A particle in a polyomino of 19 squares

· · · · · A ·
· · · · B C ·
· · D E F G H
I · J K L M ·
N O P Q · · ·
· R S · · · ·

A to S are unit squares. Bound the lowest eigenvalue λ of the continuum −∇² in the lettered region, with ψ = 0 on its walls. How much does λ rise when one square is removed?

Bounds, including those on each rise, are rounded outwards (lower ones down, upper ones up). Gaps and rises come from the printed bounds.

Enlarging the region lowers λ, so the enclosing 7×6 box gives λ ≥ π²(1/49 + 1/36) ≥ 0.4755. Rounding it into a disc of the same area 19 also lowers it (Faber–Krahn), so λ ≥ 2.4048²π/19 ≥ 0.9562. Along a wall-to-wall chord of length ℓ, the kinetic energy is at least π²/ℓ² per unit probability. Summed over the axis-parallel chords through a point, 1/ℓ² is 1/25 + 1/16 = 41/400 in D and G; 1/16 + 1/16 = 1/8 in J, M and P; 1/25 + 1/9 = 34/225 in E and F; 1/16 + 1/9 = 25/144 in K, L and Q; 1/16 + 1/4 = 5/16 in C, N, O and S; 1/9 + 1/4 = 13/36 in B; and no less in A, H, I and R. So λ ≥ 41π²/400 ≥ 1.011.

The inscribed 4×2 rectangle DEFGJKLM gives λ ≤ 5π²/16 ≤ 3.085. A better trial state mixes the normalized ground states of four rectangles, each extended by zero: u₁ on DEFGJKLM (4×2, level 3.085), u₂ on BCFGLM (2×3, level 3.565), u₃ on DEJKPQ (2×3, level 3.565) and u₄ on OPRS (2×2, level 4.935). Where they overlap, (∫uᵢuⱼ, ∫∇uᵢ·∇uⱼ) is (0.486, 0.834) for u₁u₂ and u₁u₃; (0.0593, −0.353) for u₃u₄. These are rounded to the safe side, and ψ = 10u₁ + 5u₂ + 5u₃ + u₄ has ∫ψ² ≥ 248.793 and ∫|∇ψ|² ≤ 654.955, so λ ≤ 2.633.

Hersch's method gives each shared edge its own number p, and adds p∫ψ² over that edge to the energy on one side and −p∫ψ² on the other, which changes nothing in total. Each square then separates into intervals with these Robin coefficients at their ends (∞ at walls), and λ is at least the lowest square's level. The table gives each interval's two coefficients and its ground state, with rounded constants and coordinates measured within the square, and adds up the exact levels, each rounded down.

square | x ends: ground state | y ends: ground state | level ≥
A | (∞, ∞): sin(πx) | (−2.8, ∞): sinh(2.78(1−y)) | 9.869 − 7.720 = 2.149
B | (∞, 0.1): sin(1.63x) | (−1.2, ∞): sinh(0.790(1−y)) | 2.663 − 0.625 = 2.038
C | (−0.1, ∞): sin(1.50(1−x)) | (−0.8, 2.8): sinh(0.380(1−y) + 0.14) | 2.263 − 0.145 = 2.118
D | (∞, −0.8): sin(0.759x) | (−0.5, ∞): sin(1.17(1−y)) | 0.576 + 1.358 = 1.934
E | (0.8, −0.4): sin(0.266x + 0.32) | (−0.3, ∞): sin(1.35(1−y)) | 0.070 + 1.829 = 1.899
F | (0.4, 0.5): cos(0.914x − 0.41) | (0.2, 1.2): cos(1.04y − 0.19) | 0.834 + 1.090 = 1.924
G | (−0.5, 2.8): sin(0.708(1−x) + 0.25) | (0.8, 0.8): cos(1.19y − 0.59) | 0.501 + 1.407 = 1.908
H | (−2.8, ∞): sinh(2.78(1−x)) | (∞, ∞): sin(πy) | −7.720 + 9.869 = 2.149
I | (∞, ∞): sin(πx) | (−2.8, ∞): sinh(2.78(1−y)) | 9.869 − 7.720 = 2.149
J | (∞, −0.4): sin(1.26x) | (0, 0.5): cos(0.653y) | 1.598 + 0.426 = 2.024
K | (0.4, 0.4): cos(0.866x − 0.43) | (1.1, 0.3): cos(1.07y − 0.80) | 0.749 + 1.148 = 1.897
L | (−0.4, 0.5): sinh(0.311(1−x) + 0.73) | (∞, −0.2): sin(1.43y) | −0.097 + 2.050 = 1.953
M | (−0.5, ∞): sin(1.17(1−x)) | (∞, −0.8): sin(0.759y) | 1.358 + 0.576 = 1.934
N | (∞, −2): sinh(1.92x) | (∞, 2.8): sin(2.43y) | −3.668 + 5.892 = 2.224
O | (2, −1.4): sinh(1.37x + 0.83) | (0.8, ∞): sin(1.96(1−y)) | −1.867 + 3.836 = 1.969
P | (1.4, 0.1): cos(1.03x − 0.94) | (1.4, 0): cos(0.967(1−y)) | 1.065 + 0.934 = 1.999
Q | (−0.1, ∞): sin(1.50(1−x)) | (∞, −1.1): sinh(0.553y) | 2.263 − 0.307 = 1.956
R | (∞, −0.5): sin(1.17x) | (∞, −0.8): sin(0.759y) | 1.358 + 0.576 = 1.934
S | (0.5, ∞): sin(1.84(1−x)) | (∞, −1.4): sinh(1.14y) | 3.373 − 1.301 = 2.072

Hence λ ≥ 1.897, set by K. Subdividing tightens this. Each row below uses the optimal p on its grid for the lower bound, and Rayleigh–Ritz with piecewise biquadratic functions for the upper one. Graded parts grow as 1:3:5:… from both ends.

parts per side | numbers p | functions | lower | upper | gap/upper | time
1 | 24 | 49 | 1.945 | 2.225 | 13% | 6 ms
2 equal | 124 | 249 | 2.067 | 2.201 | 6.1% | 20 ms
4 equal | 552 | 1105 | 2.131 | 2.192 | 2.8% | 40 ms
8 equal | 2320 | 4641 | 2.161 | 2.188 | 1.2% | 0.2 s
8 graded | 2320 | 4641 | 2.170 | 2.186 | 0.73% | 0.2 s
16 graded | 9504 | 19009 | 2.1807 | 2.1849 | 0.19% | 1.0 s

The certificate's 1.897 closes 75% of the gap between the chords' 1.011 and the upper bound 2.1849.

Removing a square can only raise λ. The same method encloses the new level, here for seven of the squares, favouring the well-occupied ones, beside the (uncertified) probability that each held before. Rises are measured from [2.1807, 2.1849].

removed | probability | lower | upper | rise
D | 2.7% | 2.449 | 2.458 | 12% to 13%
E | 12% | 3.139 | 3.148 | 43% to 45%
F | 21% | 2.965 | 2.977 | 35% to 37%
J | 7.1% | 2.503 | 2.511 | 14% to 16%
K | 20% | 2.982 | 2.992 | 36% to 38%
L | 13% | 3.104 | 3.115 | 42% to 43%
P, which cuts off INORS | 3.2% | 2.340 | 2.348 | 7.0% to 7.7%